The best shape of cluster for the Hubbard model on the square-octagon lattice at n = 1

Spin-½ electrons move on an infinite two-dimensional lattice with sites A, B, C and D in each cell. Each cell's bonds, with the far end's cell offset in brackets, are of two types:
  α (in squares): A–B, A–D, B–C, C–D, with t = 1
  β (between squares): A–C(1,0), B–D(0,1), with t = 0.5
Each site has three bonds.

  H = −Σ_bonds t T_ij + Σ_sites (U/2) q_i²,

with T_ij = Σ_σ (c†_iσ c_jσ + h.c.) and q_i = n_i − 1. Here U = 2. There is n = 1 electron per site, and e is the ground-state energy per site.

Which of these clusters of six sites gives the highest lower bound on e? Sites are named by position, so B10 is site B of cell (1,0).
  (a) A01 B10 A11 C11 D11 C21
  (b) A00 B00 A01 B01 D01 D02
  (c) A00 B00 C00 B10 C10 D11
  (d) A00 B00 A01 D01 B10 C10
  (e) A00 B00 C00 A01 D01 C10
  (f) A00 B00 C00 A01 C01 D01
  (g) A00 A10 B10 C10 D10 C20
  (h) A00 B00 C00 D00 D01 C10
  (i) A00 B00 C00 D00 A01 D01

Bounds are rounded outwards (lower ones down, upper ones up). Gaps come from the printed numbers.

Averaging a ground state over the lattice's symmetries keeps its energy and gives equivalent terms equal means. All sites are equivalent. So if a cluster operator h has the same total coefficient, for each type of term, as one cell of H, then 4e = ⟨h⟩, which is at least the lowest level λ of h over all sectors of particle number and Sᶻ. Particle–hole symmetry makes a chemical potential unnecessary. A cluster's means refer to the lowest state of h, or to a mixture if there are several. A cell has four α bonds and two β bonds, so with the sites numbered as listed, equal weights are:
cluster | bonds | shape | weight of a bond (α, β) | of a site
(a) | α 35 45, β 14 25 36 | tree | 2, 2/3 | 2/3
(b) | α 12 34 35, β 25 46 | path | 4/3, 1 | 2/3
(c) | α 12 23 45, β 15 46 | path | 4/3, 1 | 2/3
(d) | α 12 34 56, β 16 24 | path | 4/3, 1 | 2/3
(e) | α 12 23 45, β 16 25 | tree | 4/3, 1 | 2/3
(f) | α 12 23 46 56, β 26 | tree | 1, 2 | 2/3
(g) | α 23 25 34 45, β 14 26 | 4-ring, two dangling sites | 1, 1 | 2/3
(h) | α 12 14 23 34, β 16 25 | 4-ring, two dangling sites | 1, 1 | 2/3
(i) | α 12 14 23 34 56, β 26 | 4-ring, two dangling sites | 4/5, 2 | 2/3

Upper bounds come from trial states. Uncorrelated sites, filled at random so as to minimize just the on-site terms, have energy 0. A Hartree–Fock state in a doubled cell (local spins up to 0.28, hardly any net spin) gives e ≤ −0.7490. Separate strips holding 11/12 of the bonds, in matrix-product states of bond dimension 120, give e ≤ −0.7625. A gap is the distance from a lower bound to −0.7625, relative to the energy 0.7625 gained over the uncorrelated sites.

N lists the particle numbers in one optimal mixture, with uncertified probabilities.
cluster | equal weights | optimized weights | gap | N | seconds
(a) | −1.3054 | −1.0812 | 42% | 4 (0.03), 5 (0.09), 6 (0.75), 7 (0.09), 8 (0.03), others (0.01) | 0.7
(b) | −1.4041 | −1.2410 | 63% | 6 | 0.7
(c) | −1.3454 | −1.2455 | 63% | 5 (0.09), 6 (0.82), 7 (0.09) | 0.5
(d) | −1.6053 | −1.5940 | 109% | 6 | 0.2
(e) | −1.3973 | −1.0812 | 42% | 3 (0.021), 4 (0.118), 6 (0.716), 7 (0.023), 8 (0.118), others (0.004) | 1
(f) | −1.1403 | −1.0758 | 41% | 5 (0.02), 6 (0.95), 7 (0.02), others (0.01) | 0.2
(g) | −0.9370 | −0.8837 | 16% | 6 | 0.2
(h) | −0.9817 | −0.9236 | 21% | 6 | 0.3
(i) | −1.0175 | −0.9204 | 21% | 5 (0.09), 6 (0.82), 7 (0.09) | 0.4

Cluster (g) is best either way. Here a cluster with more bonds always gives the better optimized bound. Reweighting helps (e) most, by 0.3161.

The weights of (d) round to
  h = −3.55 T_12 − 0.45(T_34 + T_56)/2 − (T_16 + T_24)/2 + 3.54(q_1² + q_2²)/2 − 0.01(q_3² + q_5²)/2 + 0.47(q_4² + q_6²)/2.
With 0, 1, 2, … electrons the lowest levels are about 4.00, −1.37, −5.22, −5.64, −5.99, −6.19, −6.376, −6.19, −5.99, −5.64, −5.22, −1.37, 4.00. The proved minimum gives e ≥ −6.3760/4 = −1.5940.

The weights of (i) round to
  h = −2.49(T_12 + T_23)/2 − 1.26(T_14 + T_34)/2 − 0.25 T_56 − T_26 + 0.22(q_1² + q_3²)/2 + 2.65 q_2² + 0.55 q_4² − 0.04 q_5² + 0.62 q_6².
The levels are about 4.00, 0.15, −2.16, −3.04, −3.63, −3.684, −3.681, −3.684, −3.63, −3.04, −2.16, 0.15, 4.00. The proved minimum gives e ≥ −3.6836/4 = −0.9209. A separate certificate, not shown, has less rounded coefficients, and its own minimum over all particle numbers gives −0.9204.

For (g), h is the sum over rows of the coefficient times the average of the operators.
operators | equal share | mean at equal shares (uncertified) | optimized coefficient, rounded
q_i², total 4:
  q_1², q_6² | 1/3 | 0.17 | 0.02
  q_2², q_4² | 1/3 | 0.37 | 3.54
  q_3², q_5² | 1/3 | 0.29 | 0.44
The terms that leave no choice add −4(T_23 + T_25 + T_34 + T_45)/4 − (T_14 + T_26)/2.
The levels are about 4.00, 0.81, −1.95, −2.98, −3.40, −3.524, −3.535, −3.524, −3.40, −2.98, −1.95, 0.81, 4.00. The proved minimum gives e ≥ −3.5347/4 ≥ −0.8837. Equal weights let ⟨q_2²⟩ exceed ⟨q_1²⟩ by 0.20, and the optimum brings both to about 0.32.

The gap 0.1212 of (g) splits among the terms of H by the difference of their uncertified means:
term | coefficient per site | mean in the bound | in the best trial state | part of the gap
T_ij on α bonds | −1 | 0.920 | 0.921 | −0.001
T_ij on β bonds | −0.25 | 1.121 | 0.534 | 0.147
q_i² | 1 | 0.317 | 0.292 | −0.025

Two shapes can share H, each adding its own λ. Pairing (g) with (a), (b), (c), (d), (e), (f), (h) or (i) gains nothing at this precision.

Result: −0.8837 ≤ e ≤ −0.7625, a gap of 16%. The lower bound comes from cluster (g), as worked above. The best mean-field energy found, −0.7490, is too high by 0.0135 to 0.1347.

With U tripled, the optimized bounds become (a) −0.5906, (b) −0.6823, (c) −0.6930, (d) −1.0208, (e) −0.5919, (f) −0.5782, (g) −0.4653, (h) −0.4706 and (i) −0.4968, so the lead is unchanged.